A perturbation series with a proved remainder for a hindered plane rotor

(a) A plane rotor has H = −d²/dθ² + V with V = gP and P = −2 cos θ + cos 2θ, on 2π-periodic functions and in units of its rotational constant. E₀ is its lowest energy. Enclose E₀ for every g ≥ 0.
(b) As in (a), with P = −3 cos θ + cos 2θ.
(c) As in (a), with P = −6 cos θ + cos 2θ.

Bounds are rounded outwards (lower ones down, upper ones up). Percentage gaps come from the rounded numbers as printed.

(a) The ground state has no node, so work among states even in θ. Put c = cos θ ∈ [−1, 1].

For W = w(c) sin θ, E₀ lies between the extremes of the local energy of exp(−∫W), U = V + W′ − W², where W′ = cw − (1 − c²)dw/dc. Expand W = gW₁ + g²W₂, and make U constant order by order. At order k, Wₖ′ must be a source's mean minus that source, where ⟨cⁿ⁺²⟩/⟨cⁿ⟩ = (n + 1)/(n + 2) and odd moments vanish.

Order 1. The source is P = 2c² − 2c − 1, with mean 1 − 1 = 0. So W₁′ = −2c² + 2c + 1 and W₁ = (2 − c) sin θ.

Order 2. The source is −W₁² = c⁴ − 4c³ + 3c² + 4c − 4, with mean 3/8 + 3/2 − 4 = −17/8. So W₂′ = −c⁴ + 4c³ − 3c² − 4c + 15/8 and W₂ = (−c³/4 + 4c²/3 − 15c/8 − 4/3) sin θ.

What remains is U = −17g²/8 + g³A − g⁴W₂², with A = −2W₁W₂ = c⁶/2 − 11c⁵/3 + 103c⁴/12 − 7c³/6 − 173c²/12 + 29c/6 + 16/3. Now
  A + 5/2 = (c + 4/5)²[(1 − c)[(1 − c)[(1/2)(c − 52/15)² + 1771/900] + 443/125] + 1039/1500] + c²/4 + (21/1250 − 69c/6250) ≥ 0
  35/6 − A = (c − 1/6)²[(c + 1)[(1 − c)[(1/2)(c − 7/2)² + 16/9] + 227/108] + 3587/864] + (41/384 − 589c/7776) ≥ 0
and as |cⁿ sin θ| ≤ √(nⁿ/(n + 1)ⁿ⁺¹), |W₂| ≤ (1/24)(9√3/8 + 64√3/9 + 45/2 + 32) ≤ √(83/10). So
  −17g²/8 − 5g³/2 − 83g⁴/10 ≤ E₀ ≤ 35g³/6 − 17g²/8

At three couplings, the last bounds on E₀ and their gap as a share of the second-order term are
g | lower | upper | numerical (uncertified) | size of that term | gap
1/64 | −0.000529 | −0.000496 | −0.000513 | 0.000519 | 6.4%
1/16 | −0.00904 | −0.00687 | −0.00790 | 0.00830 | 26%
1/4 | −0.205 | −0.041 | −0.105 | 0.133 | 123%

(b) Order 1. The source is P = 2c² − 3c − 1, with mean 1 − 1 = 0. So W₁′ = −2c² + 3c + 1 and W₁ = (3 − c) sin θ.

Order 2. The source is −W₁² = c⁴ − 6c³ + 8c² + 6c − 9, with mean 3/8 + 4 − 9 = −37/8. So W₂′ = −c⁴ + 6c³ − 8c² − 6c + 35/8 and W₂ = (−c³/4 + 2c² − 35c/8 − 2) sin θ.

What remains is U = −37g²/8 + g³A − g⁴W₂², with A = −2W₁W₂ = c⁶/2 − 11c⁵/2 + 81c⁴/4 − 67c³/4 − 131c²/4 + 89c/4 + 12. Now
  A + 4311/512 = (c + 3/4)²[(1 − c)[(1 − c)[(1/2)(c − 21/4)² + 73/16] + 245/16] + 127/48] + 487c²/1536 ≥ 0
  16 − A = (c − 1/3)²[(c + 1)[(1 − c)[(1/2)(c − 31/6)² + 281/72] + 1099/108] + 1057/162] + 4c² + (166/729 − 14c/81) ≥ 0
and as |cⁿ sin θ| ≤ √(nⁿ/(n + 1)ⁿ⁺¹), |W₂| ≤ (1/8)(3√3/8 + 32√3/9 + 35/2 + 16) ≤ √(128/5). So
  −37g²/8 − 4311g³/512 − 128g⁴/5 ≤ E₀ ≤ 16g³ − 37g²/8

At three couplings, the last bounds on E₀ and their gap as a share of the second-order term are
g | lower | upper | numerical (uncertified) | size of that term | gap
1/64 | −0.001163 | −0.001068 | −0.001115 | 0.00113 | 8.4%
1/16 | −0.0206 | −0.0141 | −0.0170 | 0.0181 | 36%
1/4 | −0.53 | −0.03 | −0.21 | 0.289 | 173%

(c) Order 1. The source is P = 2c² − 6c − 1, with mean 1 − 1 = 0. So W₁′ = −2c² + 6c + 1 and W₁ = (6 − c) sin θ.

Order 2. The source is −W₁² = c⁴ − 12c³ + 35c² + 12c − 36, with mean 3/8 + 35/2 − 36 = −145/8. So W₂′ = −c⁴ + 12c³ − 35c² − 12c + 143/8 and W₂ = (−c³/4 + 4c² − 143c/8 − 4) sin θ.

What remains is U = −145g²/8 + g³A − g⁴W₂², with A = −2W₁W₂ = c⁶/2 − 11c⁵ + 333c⁴/4 − 391c³/2 − 527c²/4 + 413c/2 + 48. Now
  A + 111125/1458 = (c + 2/3)²[(1 − c)[(1 − c)[(1/2)(c − 32/3)² + 715/36] + 4255/27] + 3095/162] + (625/54)(c + 1) ≥ 0
  6857/64 − A = (c − 1/2)²[(c + 1)[(1 − c)[(1/2)(c − 21/2)² + 18] + 523/4] + 523/16] + 1075c²/32 ≥ 0
and as |cⁿ sin θ| ≤ √(nⁿ/(n + 1)ⁿ⁺¹), |W₂| ≤ (1/8)(3√3/8 + 64√3/9 + 143/2 + 32) ≤ √(2121/10). So
  −145g²/8 − 111125g³/1458 − 2121g⁴/10 ≤ E₀ ≤ 6857g³/64 − 145g²/8

At three couplings, the last bounds on E₀ and their gap as a share of the second-order term are
g | lower | upper | numerical (uncertified) | size of that term | gap
1/128 | −0.001144 | −0.001055 | −0.001099 | 0.00111 | 8.0%
1/32 | −0.0203 | −0.0144 | −0.0170 | 0.0177 | 33%
1/8 | −0.49 | −0.07 | −0.22 | 0.283 | 148%